Casimir bounds for Fe₁₁Mn as a ring of 12

Sites 1…11 are Fe³⁺ (s = 5/2); site 12 is Mn²⁺ (s = 5/2). H = Σ J Sᵢ·Sⱼ over 12 bonds (model values, cm⁻¹):
J = 20 on 1–2, 2–3, 3–4, 4–5, 5–6, 6–7, 7–8, 8–9, 9–10, 10–11
J = 10 on 1–12, 11–12
Bound E₀, the lowest of its 2.2×10⁹ energies, by splitting H into solvable pieces.

Bounds, including those in the coupled state's steps, are rounded outwards (lower ones down, upper ones up). Gaps, the slack and its shares come from the printed numbers.

If H is a sum of pieces, E₀ is at least the sum of their lowest eigenvalues. S(A) sums the spins on the sites A, so S(A)² = Σ s(s+1) + 2Σ Sᵢ·Sⱼ. Two such spins of sizes a and b, coupled to c (written a ⊗ b → c), have S(A)·S(B) = [c(c+1) − a(a+1) − b(b+1)]/2. Images are under (1 11)(2 10)(3 9)(4 8)(5 7).

Minimizing each bond, E₀ ≥ −10×20×(5/2)×(5/2 + 1) − 2×10×(5/2)×(5/2 + 1) = −1925. That would need S₁·S(2,12) = −2×8.75 = −17.5, below its minimum −15.

A star is a site with some of its neighbours. A linear program shares the couplings among stars:
  20 S₂·S(1,3) ≥ −20×(5/2)×(5 + 1) = −300; likewise S₁₀·S(9,11)
  20 S₄·S(3,5) ≥ −20×(5/2)×(5 + 1) = −300; likewise S₈·S(7,9)
  20 S₆·S(5,7) ≥ −20×(5/2)×(5 + 1) = −300
  10 S₁₂·S(1,11) ≥ −10×(5/2)×(5 + 1) = −150
So E₀ ≥ −2×300 − 2×300 − 300 − 150 = −1650.

Any state's mean energy bounds E₀ from above. A collinear state with 2, 4, 6, 8, 10, 12 down satisfies every bond and gives −10×125 − 2×62.5 = −1375. In a coupled state Sᵢ acts as gᵢS(A) (projection theorem), with g = 1 at first. Joining A to B adds the energy K times the product S(A)·S(B), where K = Σ J gᵢgⱼ over the bonds between them:
  Align S(2,12) to 5: g = 1/2.
  Align S(9,11) to 5: g = 1/2.
  S₁ with S(2,12), 5/2 ⊗ 5 → 5/2: product (8.75 − 8.75 − 30)/2 = −15, K = 20×(1/2) + 10×(1/2) = 15, energy −225; g scales by (8.75 − 15)/8.75 = −5/7 and 12/7.
  S(9,11) with S₁₀, 5 ⊗ 5/2 → 5/2: product (8.75 − 30 − 8.75)/2 = −15, K = 2×20×(1/2) = 20, energy −300; g scales by (30 − 15)/8.75 = 12/7 and −5/7.
  S(1,2,12) with S₄, 5/2 ⊗ 5/2 → 5: product (30 − 8.75 − 8.75)/2 = 6.25, K = 0, energy 0; g scales by 1/2 and 1/2.
  S₇ with S(9,10,11), 5/2 ⊗ 5/2 → 5: product (30 − 8.75 − 8.75)/2 = 6.25, K = 0, energy 0; g scales by 1/2 and 1/2.
  S(7,9,10,11) with S₈, 5 ⊗ 5/2 → 5/2: product (8.75 − 30 − 8.75)/2 = −15, K = 20×(1/2) + 20×(3/7) = 130/7, energy −1950/7; g scales by (30 − 15)/8.75 = 12/7 and −5/7.
  S₅ with S(7…11), 5/2 ⊗ 5/2 → 5: product (30 − 8.75 − 8.75)/2 = 6.25, K = 0, energy 0; g scales by 1/2 and 1/2.
  S(5,7…11) with S₆, 5 ⊗ 5/2 → 5/2: product (8.75 − 30 − 8.75)/2 = −15, K = 20×(1/2) + 20×(3/7) = 130/7, energy −1950/7; g scales by (30 − 15)/8.75 = 12/7 and −5/7.
  S₃ with S(5…11), 5/2 ⊗ 5/2 → 5: product (30 − 8.75 − 8.75)/2 = 6.25, K = 0, energy 0; g scales by 1/2 and 1/2.
  S(1,2,4,12) with S(3,5…11), 5 ⊗ 5 → 0: product (0 − 30 − 30)/2 = −30, K = 2×20×(3/7)×(1/2) + 20×(1/2)×(1/2) + 10×(108/343)×(3/7) > 14.920, energy < −447.6.
So E₀ ≤ −225 − 300 − 2×1950/7 − 447.6 < −1529.7, with S = 0.

method | certified E₀ | relative gap to −1590.7
12 bonds | ≥ −1925.0 | 21%
+ 12 stars | ≥ −1650.0 | 3.7%
+ mixtures of S(A)², S(B)², S(A)·S(B) on pairs, ≤ 6 connected sites, stars or bicliques (0.4 s) | ≥ −1650.0 | 3.7%
SDP, ⟨O†O⟩ ≥ 0 for O linear in the spins (36 moments, <0.1 s) | ≥ −1925.1 | 21%
SDP, O quadratic (1167 moments, 5 s) | ≥ −1596.1 | 0.34%
collinear | ≤ −1375.0 | 14%
coupled | ≤ −1529.7 | 3.8%
matrix-product state (80 multiplets kept, S = 0, 3 s) | ≤ −1590.7 | 0

Uncertified ⟨Sᵢ·Sⱼ⟩, averaged over images, in the matrix-product state (coupled state in brackets): −7.42 (−7.50) on 1–2, −7.04 (−5.77) on 1–12, −7.17 (−6.96) on 2–3, −7.23 (−6.96) on 3–4, −7.21 (−6.96) on 4–5, −7.22 (−6.96) on 5–6. The last split's slack, −1590.7 + 1650 = 59.3, divides among its pieces by how far their means in that state (from unrounded correlations) exceed their minima:
piece | mean | minimum | share with images
20 S₄·S(3,5) | −288.8 | −300 | 38%
20 S₂·S(1,3) | −291.9 | −300 | 27%
20 S₆·S(5,7) | −288.7 | −300 | 19%
10 S₁₂·S(1,11) | −140.7 | −150 | 16%